Ground-state conditions on ⟨Z⟩ for the spin-1/2 XY model in a field on a 1/4-depleted body-centred cubic lattice, J = (1, 0.5, 0.8, −0.2), h = 0.8

Spins 1/2 with Pauli matrices X, Y, Z sit on an infinite body-centred cubic lattice with 1/4 of its sites removed. Its 3D cell has six sites (A1 to A4, B1, B2), and A3(0,1,0) is A3 shifted by (0,1,0) cells. Each cell's 18 bonds form four symmetry classes:
class 1, J₁ = 1: A1–A3(0,1,0), A1–A3(1,1,0), A2–A4(0,0,1), A2–A4(1,0,1) (making chains)
class 2, J₂ = 0.5: A1–A2, A1–A2(1,0,0), A3–A4, A3–A4(1,0,0) (making chains)
class 3, J₃ = 0.8: B1–B2, B1–B2(1,0,0) (making chains)
class 4, J₄ = −0.2: A1–B2, A1–B2(1,0,0), A2–B1, A2–B1(−1,0,0), A3–B1, A3–B1(−1,0,0), A4–B2, A4–B2(−1,0,0) (making one-dimensional strands)
H = Σ J (XᵢXⱼ + YᵢYⱼ) − h Σ Zᵢ counts each bond once, with h = 0.8. Bound m(B), the mean of ⟨Z⟩ over the B sites, from both sides, for every periodic state that has the least energy per site, e.

Bounds and ranges are rounded outwards (lower ends down, upper ends up), and a tiny safety margin can shift even round values. Widths and percentages come from the printed numbers.

Let t₁, t₂, t₃, t₄ be the means of ⟨XX + YY⟩ over each class and m(A), m(B) those of ⟨Z⟩ over each letter's sites. Then e = (2/3)t₁ + (1/3)t₂ + (4/15)t₃ − (4/15)t₄ − (8/15)m(A) − (4/15)m(B). Averaged over spin rotations about z, a bond has ⟨XX⟩ = ⟨YY⟩ = t/2. A ground state is stationary, ⟨[H, O]⟩ = 0 for any local O. It is also stable, ⟨P†[H, P]⟩ ≥ 0, as no local operator P can lower its energy (Bratteli–Kishimoto–Robinson). Both conditions are linear in the state, so they survive averaging over symmetries.

Call B1 site 0 and its neighbours B2, B2(1,0,0), A2, A3, A2(1,0,0), A3(1,0,0) sites 1 to 6. Then
  [H, X₀]/2i = −0.8 Y₀ − 0.8 Z₀Y₁ − 0.8 Z₀Y₂ + 0.2 Z₀Y₃ + 0.2 Z₀Y₄ + 0.2 Z₀Y₅ + 0.2 Z₀Y₆
  [H, Y₀]/2i = 0.8 X₀ + 0.8 Z₀X₁ + 0.8 Z₀X₂ − 0.2 Z₀X₃ − 0.2 Z₀X₄ − 0.2 Z₀X₅ − 0.2 Z₀X₆
For P = aX₀ + ibY₀, stability reads a²(0.8 m(B) − 0.8 t₃ + 0.4 t₄) + 2ab(−0.8) + b²(0.8 m(B) − 0.8 t₃ + 0.4 t₄) ≥ 0 for all real a and b. In particular a = ±b gives 1.6 m(B) − 1.6 t₃ + 0.8 t₄ − 1.6 ≥ 0 and 1.6 m(B) − 1.6 t₃ + 0.8 t₄ + 1.6 ≥ 0.

Any state bounds e from above. These repeat a unit along the given cell vectors, perhaps with commuting or disjoint gates on top, so that interval arithmetic can evaluate them on the infinite lattice.
optimized unit | repeated by | e ≤
six unentangled spins | (1,0,0) (0,1,0) (0,0,1) | −1.6404
six spins with 18 commuting gates exp(−iθSᶻSᶻ), one a bond, in local axes | (1,0,0) (0,1,0) (0,0,1) | −1.7403
one 16-site and one 8-site cluster | (2,0,1) (2,0,−1) (0,1,0) | −1.7261
one 16-site and one 8-site cluster joined by four 4-site gates | (2,−1,−1) (1,1,0) (1,0,1) | −1.7429

The matrix ⟨P†Q⟩ over any list of operators is positive semidefinite in every state. A ground state averaged over symmetries keeps its energy, so entries can be equated under translations and 8 point operations, and many vanish or coincide by spin symmetries and time reversal. Optimizing over the remaining entries, or moments, is a semidefinite program, whose dual certificate is verified in interval arithmetic. Lists are centred on A1 and B1, with 1 included, and reach is the sum of an operator's sites' distances from the centre, in bonds. This positivity uses X, Y, Z to reach 2 (72+63); H's own bond strings to reach 3 (72+72); other Pauli strings on bonds to reach 1 (42+42). Stability uses X, Y, Z to reach 1 (21+21); bond strings to reach 1 (54+54). The equations come from those short products O of two listed operators whose commutator needs no new moment. Each row minimizes and maximizes m(B), and also e where no trial energy is assumed.
row | constraints | moments | equations | m(B) | width, of the possible 2 | e | seconds for m(B)
1 | positivity, and e at most the unentangled state's | 906 | 0 | −0.395 to 0.923 | 66% | ≥ −1.8537 | 1
2 | positivity, and e at most the best trial state's | 906 | 0 | −0.211 to 0.750 | 48% | ≥ −1.8537 | 2
3 | positivity and stationarity, with no trial state | 906 | 7 | −1.000 to 1.000 | 100% | −1.8534 to 1.8534 | 0.8
4 | row 3, and stability for P on one site | 906 | 7 | −0.439 to 1.000 | 72% | −1.8534 to −0.7999 | 1
5 | row 3, and stability for sums of one-site operators | 906 | 7 | −0.206 to 0.877 | 54% | −1.8534 to −0.7999 | 1
6 | row 5, with bond strings in those sums | 1347 | 38 | −0.099 to 0.828 | 46% | −1.8534 to −0.8210 | 4
7 | row 6 without stationarity | 1347 | 0 | −0.101 to 0.831 | 47% | −1.8537 to −0.8209 | 4
8 | row 6, and e at most the best trial state's | 1347 | 38 | −0.037 to 0.626 | 33% | ≥ −1.8534 | 5
9 | row 8 with longer lists | 3256 | 69 | 0.017 to 0.576 | 28% | ≥ −1.8129 | 43

Row 9 takes X, Y, Z to reach 4 (360+333) for positivity. The trial energy alone (row 2) leaves a window of 0.961, stability and stationarity alone (row 6) leave 0.927, and together (row 8) they leave 0.663. With no wavefunction at all, the conditions prove e ≤ −0.8210, which is weaker than even the unentangled state.

The rows' certificates aren't printed. Row 9 gives the best lower bound on e, and a trial state the best upper one. So −1.8129 ≤ e ≤ −1.7429, which is 0.1025 to 0.1725 below the unentangled state's −1.6404. Diagonalizing 12 sites with periods (2,0,0) (0,1,0) (0,0,1) gives an uncertified −1.8264, which the lower bound rules out for the infinite lattice.
The result is 0.017 ≤ m(B) ≤ 0.576, from row 9. The unentangled state has 0.330, and the best trial state has 0.282. Row 8 also bounds other symmetry-averaged means:
mean | proved range
t₁ | −1.344 to −0.876
t₂ | −1.258 to −0.549
t₃ | −1.395 to −0.576
XX on A1–B1 (2 steps apart) | −0.630 to −0.110
XX on A1–A1(1,0,0) (2 steps apart) | 0.221 to 0.657
XX on A1–A3 (3 steps apart) | −0.784 to 0.536

At other fields, row 6 needs no trial state to give:
h | m(B) | e | width of e's range, relative to its lower end
0.2 | −0.378 to 0.556 | −1.7733 to −0.5002 | 72%
0.4 | −0.287 to 0.644 | −1.7893 to −0.5486 | 69%
0.6 | −0.195 to 0.729 | −1.8158 to −0.6669 | 63%
1 | −0.003 to 0.941 | −1.9022 to −0.9999 | 47%
1.2 | 0.095 to 1.000 | −1.9622 to −1.1999 | 39%
1.6 | 0.316 to 1.000 | −2.1160 to −1.5999 | 24%